Boundary terms in a cluster bound for the Kondo–Heisenberg model on the square lattice at n = 1

Spin-½ electrons move on an infinite two-dimensional lattice. Each site i also has a localized spin ½, labelled i′. The bond vectors, in the lattice basis, are (1,0), (0,1). Each site has four bonds.

  H = Σ_bonds [−t T_ij + J′ S_i′·S_j′] + Σ_sites J_K S_i·S_i′,

with T_ij = Σ_σ (c†_iσ c_jσ + h.c.) and S_i the spin at i. Here t = 1, J′ = 1 and J_K = 4. There is n = 1 electron per site, and e is the ground-state energy per site.

Take the cluster 00 01 02 11, with sites numbered 1 to 4 in that order. Sites are named by position, so 10 is the site at (1,0). Which equalities between the means of equivalent operators raise its lower bound on e most, starting from equal weights?

Bounds are rounded outwards (lower ones down, upper ones up). Gaps and percentages come from the printed numbers.

Averaging a ground state over the lattice's symmetries keeps its energy and gives equivalent terms equal means. So if a cluster operator h has the same total coefficient, for each type of term, as one cell of H, then e = ⟨h⟩, which is at least the lowest level λ of h over all sectors of particle number and Sᶻ. Particle–hole symmetry makes a chemical potential unnecessary. A cluster's means refer to the lowest state of h, or to a mixture if there are several. The cluster has the bonds 12 23 24. Equal weights give
  h = −(2/3)(T_12 + T_23 + T_24) + (S_1·S_1′ + S_2·S_2′ + S_3·S_3′ + S_4·S_4′) + (2/3)(S_1′·S_2′ + S_2′·S_3′ + S_2′·S_4′),
and e ≥ −4.5194. The largest sector has 346 states. Some of the means that should agree are (uncertified)
  S_1·S_1′ −0.530, S_2·S_2′ −0.213, S_4·S_4′ −0.530.

Upper bounds come from trial states. Uncorrelated sites, filled at random so as to minimize just the on-site terms, have energy −3. A Fermi sea among frozen local spins (hardly any net spin) gives e ≤ −2.5254. Separate strips holding 4/5 of the bonds, in matrix-product states of bond dimension 120, give e ≤ −3.3913. A gap is the distance from a lower bound to −3.3913, relative to the energy −3 + 3.3913 = 0.3913 gained over the uncorrelated sites.

If operators F and G are equivalent in the lattice, a multiple of F − G may be added to h, and the best one forces ⟨F⟩ = ⟨G⟩. Below, operators are averaged over the permutations generated by (1 3). We write q_i = n_i − 1 and S_ij = ½ c†_i σ c_j + h.c. (σ being the Pauli matrices). For the five types of operator whose means disagree most, among simple ones on up to three orbitals, imposing just the most violated relation gives
  S_2·S_2′ − S_1·S_1′, with mean 0.317: e ≥ −4.0948;
  q_2² − q_4², with mean 0.233: e ≥ −4.3853;
  q_1² S_2·S_2′ − q_2² S_4·S_4′, with mean 0.202: e ≥ −4.2342;
  S_1·S_2′ − S_2·S_4′, with mean 0.078: e ≥ −4.4707;
  q_2² S_2′·S_4 − q_1² S_1′·S_2, with mean 0.073: e ≥ −4.4408.
Each step below makes such trials and keeps the best, reoptimizing all coefficients. An arrow is a translation, and ~ another symmetry.
step | F | G | their sites | ⟨F⟩, ⟨G⟩ before | both after | lower bound | its rise as a share of the starting gap
1 | S_2·S_2′ | S_1·S_1′ | 01 → 00 | −0.213, −0.530 | −0.366 | −4.0948 | 38%
2 | S_1·S_1′ | S_4·S_4′ | 00 → 11 | −0.366, −0.645 | −0.445 | −3.9317 | 14%
3 | q_2² S_1·S_2′ | q_4² S_2·S_4′ | 01 00 ~ 11 01 | 0.043, −0.010 | 0.027 | −3.8977 | 3.0%
4 | q_4² T_12 | q_1² T_24 | 11 00 01 ~ 00 01 11 | 0.227, 0.117 | 0.206 | −3.8939 | 0.3%
5 | q_1² S_1′·S_2′ | q_2² S_2′·S_4′ | 00 01 ~ 01 11 | −0.080, −0.121 | −0.100 | −3.8887 | 0.5%
6 | S_2′·S_4 | S_1′·S_2 | 01 11 ~ 00 01 | 0.135, 0.117 | 0.122 | −3.8862 | 0.2%
7 | S_1·S_2′ | S_2·S_4′ | 00 01 ~ 01 11 | 0.138, 0.120 | 0.127 | −3.8792 | 0.6%
8 | S_1′·S_4 | S_1·S_4′ | 00 11 ~ 00 11 | −0.134, −0.146 | −0.139 | −3.8785 | 0.1%
9 | q_1² S_2·S_2′ | q_2² S_4·S_4′ | 00 01 ~ 01 11 | −0.068, −0.079 | −0.076 | −3.8778 | 0.1%
10 | q_1² | q_2² | 00 → 01 | 0.269, 0.256 | 0.258 | −3.8763 | 0.1%
11 | S_1′·S_14 | S_4′·S_14 | 00 11 ~ 11 00 | 0.056, 0.016 | 0.030 | −3.8758 | 0.04%
12 | q_1² S_2′·S_4′ | q_4² S_1′·S_2′ | 00 01 11 ~ 11 00 01 | −0.076, −0.082 | −0.079 | −3.8751 | 0.1%

At step 2 the largest mismatch, 0.331 between T_12 and T_24, would have gained 0.0312, against 0.1631 for the one kept. Steps 3, 4, 5, 6, 7, 8, 9, 10, 11 and 12 bring in operators that h did not contain. Rounded to three decimals, the final certificate adds to h
  2.261(S_2·S_2′ − S_1·S_1′) + 0.685(S_1·S_1′ − S_4·S_4′) + 0.701(q_2² S_1·S_2′ − q_4² S_2·S_4′) − 0.012(q_4² T_12 − q_1² T_24) + 0.408(q_1² S_1′·S_2′ − q_2² S_2′·S_4′) + 0.381(S_2′·S_4 − S_1′·S_2) + 0.373(S_1·S_2′ − S_2·S_4′) + 0.095(S_1′·S_4 − S_1·S_4′) + 0.586(q_1² S_2·S_2′ − q_2² S_4·S_4′) + 0.339(q_1² − q_2²) + 0.035(S_1′·S_14 − S_4′·S_14) + 0.22(q_1² S_2′·S_4′ − q_4² S_1′·S_2′).
With 0, 1, 2, … electrons the lowest levels are about −0.85, −3.45, −3.875, −3.875, −3.875, −3.875, −3.875, −3.45, −0.85. The proved minimum gives e ≥ −3.8752. A separate certificate, not shown, has less rounded coefficients, and its own minimum over all particle numbers gives −3.8751.

Optimizing the weights of H's terms imposes 4 relations and gives −3.9317. Whole families (on any orbitals, primed or not), with P_ij = c†_i↑ c†_i↓ c_j↓ c_j↑ + h.c., X_ij = Σ_σ (c†_iσ c_jσ + h.c.)(n_i,−σ − ½) and Y_ij = Σ_σ (c†_iσ c_jσ + h.c.)(n_i,−σ − n_j,−σ)², add to that:
family | more relations | lower bound | share of that gap closed
+ q_k² S_i·S_j | 17 | −3.8764 | 10%
+ S_i·S_j | 5 | −3.8892 | 7.9%
+ q_i² | 2 | −3.9029 | 5.3%
+ the families on up to two orbitals together | 12 | −3.8789 | 10%
+ the families on up to three orbitals together | 31 | −3.8714 | 11%
The single families' largest mismatches at the optimized weights are q_1² S_2·S_2′ 0.004 against q_2² S_1·S_1′ −0.088; S_1·S_2′ 0.175 against S_1′·S_2 0.118; q_2² 0.263 against q_1² 0.108.
The families q_i q_j, P_ij, X_ij, Y_ij, q_i² q_j², S_k·S_ij and q_k² T_ij, with seven relations in all, gain next to nothing alone and have no row. The last row took 0.6 s from a warm start, and the twelve chosen relations reach 99.4% of its gain over their starting point.

The gap 0.4801 of the best bound splits among the terms of H by the difference of their uncertified means:
term | coefficient per site | mean in the bound | in the best trial state | part of the gap
S_i·S_i′ | 4 | −0.4409 | −0.6373 | −0.786
T_ij | −2 | 0.7839 | 0.3326 | 0.903
S_i′·S_j′ | 2 | −0.2700 | −0.0884 | 0.363

Result: −3.8714 ≤ e ≤ −3.3913, a gap of 123%. The lower bound comes from adding the families on up to three orbitals together, by a separate certificate that is not shown.